The best shape of cluster for the Hubbard model on the simple cubic lattice at n = 4/5

Spin-½ electrons move on an infinite three-dimensional lattice. The bond vectors, in the lattice basis, are (1,0,0), (0,1,0), (0,0,1). Each site has six bonds.

  H = −Σ_bonds t T_ij + Σ_sites U d_i,

with T_ij = Σ_σ (c†_iσ c_jσ + h.c.), n_i = n_i↑ + n_i↓ and d_i = n_i↑ n_i↓. Here t = 1 and U = 2. There are n = 4/5 electrons per site, and e is the ground-state energy per site.

Which of these clusters of six sites gives the highest lower bound on e? Sites are named by position, so 100 is the site at (1,0,0).
  (a) 001 002 010 101 110 111
  (b) 010 011 012 021 101 111
  (c) 010 011 012 101 111 121
  (d) 001 010 011 012 021 111
  (e) 001 002 010 011 101 102
  (f) 000 001 002 011 101 111
  (g) 000 001 010 011 100 111
  (h) 000 001 010 101 110 111
  (i) 000 001 010 011 100 101

Bounds are rounded outwards (lower ones down, upper ones up), and a tiny safety margin can shift even round values. Gaps come from the printed numbers.

Averaging a ground state over the lattice's symmetries keeps its energy and gives equivalent terms equal means. So if a cluster operator h has the same total coefficient, for each type of term, as one cell of H − μ Σ n_i, then e − 0.8μ = ⟨h⟩, which is at least the lowest level λ of h over all sectors of particle number and Sᶻ. Each bound has its own best μ, and a cluster's means refer to a mixture of the lowest states of h with the right density. A cell has three bonds, so with the sites numbered as listed, equal weights are:
cluster | bonds | shape | weight of a bond | of a site
(a) | 12 14 35 46 56 | path | 3/5 | 1/6
(b) | 12 23 24 26 56 | tree | 3/5 | 1/6
(c) | 12 23 25 45 56 | tree | 3/5 | 1/6
(d) | 13 23 34 35 36 | star | 3/5 | 1/6
(e) | 12 14 15 26 34 56 | 4-ring, two dangling sites | 1/2 | 1/6
(f) | 12 23 24 25 46 56 | 4-ring, two dangling sites | 1/2 | 1/6
(g) | 12 13 15 24 34 46 | 4-ring, two dangling sites | 1/2 | 1/6
(h) | 12 13 24 35 46 56 | 6-ring | 1/2 | 1/6
(i) | 12 13 15 24 26 34 56 | two 4-rings | 3/7 | 1/6

Upper bounds come from trial states. Uncorrelated sites, filled at random so as to minimize just the on-site terms, have energy 0. A Hartree–Fock state with no appreciable local spins and about equal densities on all sites gives e ≤ −1.6128. Separate rods holding 2/3 of the bonds, in matrix-product states of bond dimension 50, give e ≤ −1.2111. A gap is the distance from a lower bound to −1.6128, relative to the energy 1.6128 gained over the uncorrelated sites.

Each bound is at its best μ. N lists the particle numbers in one optimal mixture, with uncertified probabilities.
cluster | equal weights | optimized weights | gap | N | seconds
(a) | −3.5768 | −3.4594 | 114% | 4 (0.255), 5 (0.689), 6 (0.056) | 0.3
(b) | −3.1930 | −2.6563 | 65% | 2 (0.005), 3 (0.128), 4 (0.244), 5 (0.398), 6 (0.167), 7 (0.035), 8 (0.017), 9 (0.005), others (0.001) | 0.6
(c) | −3.3052 | −3.0636 | 90% | 4 (0.60), 6 (0.40) | 0.2
(d) | −2.5068 | −2.3501 | 46% | 2 (0.014), 3 (0.104), 4 (0.278), 5 (0.374), 6 (0.159), 7 (0.048), 8 (0.019), others (0.004) | 0.3
(e) | −3.0202 | −2.7324 | 69% | 4 (0.424), 5 (0.353), 6 (0.223) | 0.5
(f) | −2.8704 | −2.6538 | 65% | 4 (0.575), 5 (0.050), 6 (0.375) | 0.3
(g) | −2.9529 | −2.7135 | 68% | 4 (0.20), 5 (0.80) | 0.3
(h) | −3.1189 | −3.1189 | 93% | 4 (0.20), 5 (0.80) | 0.2
(i) | −2.7782 | −2.6688 | 65% | 4 (0.20), 5 (0.80) | 0.2

Cluster (d) is best either way. More bonds do not settle it: (i) has 7, against 5 in (d). Reweighting helps (b) most, by 0.5367.

The weights of (a), at μ = −1.02, round to
  h = −0.64(T_12 + T_35)/2 − 1.44(T_14 + T_56)/2 − 0.92 T_46 + 0.81(d_1 + d_5)/2 − 0.02(d_2 + d_3)/2 + 1.21(d_4 + d_6)/2 + 0.32(n_1 + n_5)/2 + 0.13(n_2 + n_3)/2 + 0.57(n_4 + n_6)/2.
With 0, 1, 2, … electrons the lowest levels are about 0.00, −1.08, −2.03, −2.36, −2.642, −2.644, −2.646, −2.35, −2.03, −1.10, −0.07, 1.89, 4.04. The proved minimum gives e ≥ −2.6456 − 1.02 × 0.8 = −3.4616. A separate certificate, not shown, has less rounded coefficients, and its own minimum over all particle numbers gives −3.4594.

The weights of (f), at μ = 0.11, round to
  h = −1.32(T_12 + T_23)/2 − 1.5(T_24 + T_25)/2 − 0.18(T_46 + T_56)/2 + 0.13(d_1 + d_3)/2 + 1.59 d_2 + 0.2(d_4 + d_5)/2 + 0.08 d_6 − 0.04(n_1 + n_3)/2 − 0.02 n_2 − 0.06(n_4 + n_5)/2 + 0.01 n_6.
The levels are about 0.00, −1.44, −2.59, −2.67, −2.741, −2.742, −2.743, −2.710, −2.66, −2.53, −2.37, −0.64, 1.78. The proved minimum gives e ≥ −2.7428 + 0.11 × 0.8 = −2.6548. A separate certificate with less rounded coefficients gives −2.6538.

For (d), at μ = 0.2, h is the sum over rows of the coefficient times the average of the operators.
operators | equal share | mean at equal shares (uncertified) | optimized coefficient, rounded
d_i, total 2:
  d_1, d_2, d_4, d_5, d_6 | 5/6 | 0.05 | 0
  d_3 | 1/6 | 0.23 | 2
n_i, total −0.2:
  n_1, n_2, n_4, n_5, n_6 | 5/6 | 0.76 | 0
  n_3 | 1/6 | 0.98 | −0.2
The terms that leave no choice add −3(T_13 + T_23 + T_34 + T_35 + T_36)/5.
The levels are about 0.00, −1.45, −2.510, −2.510, −2.510, −2.510, −2.510, −2.510, −2.510, −2.510, −2.510, −0.92, 1.60. The proved minimum gives e ≥ −2.5101 + 0.2 × 0.8 = −2.3501. Equal weights let ⟨n_3⟩ exceed ⟨n_1⟩ by 0.22, and the optimum brings both to about 0.80.

The gap 0.7373 of (d) splits among the terms of H by the difference of their uncertified means:
term | coefficient per site | mean in the bound | in the best trial state | part of the gap
T_ij | −3 | 0.863 | 0.644 | 0.657
d_i | 2 | 0.120 | 0.160 | 0.080

Two shapes can share H, each adding its own λ. Pairing (d) with (a), (b), (c), (e), (f), (g), (h) or (i) gains nothing at this precision.

Result: −2.3501 ≤ e ≤ −1.6128, a gap of 46%. The lower bound comes from cluster (d), as worked above.

With U set to zero, the optimized bounds become (a) −3.7582, (b) −2.9394, (c) −3.3586, (d) −2.6291, (e) −2.9996, (f) −2.9394, (g) −2.9917, (h) −3.4001 and (i) −2.9526, so the lead is unchanged.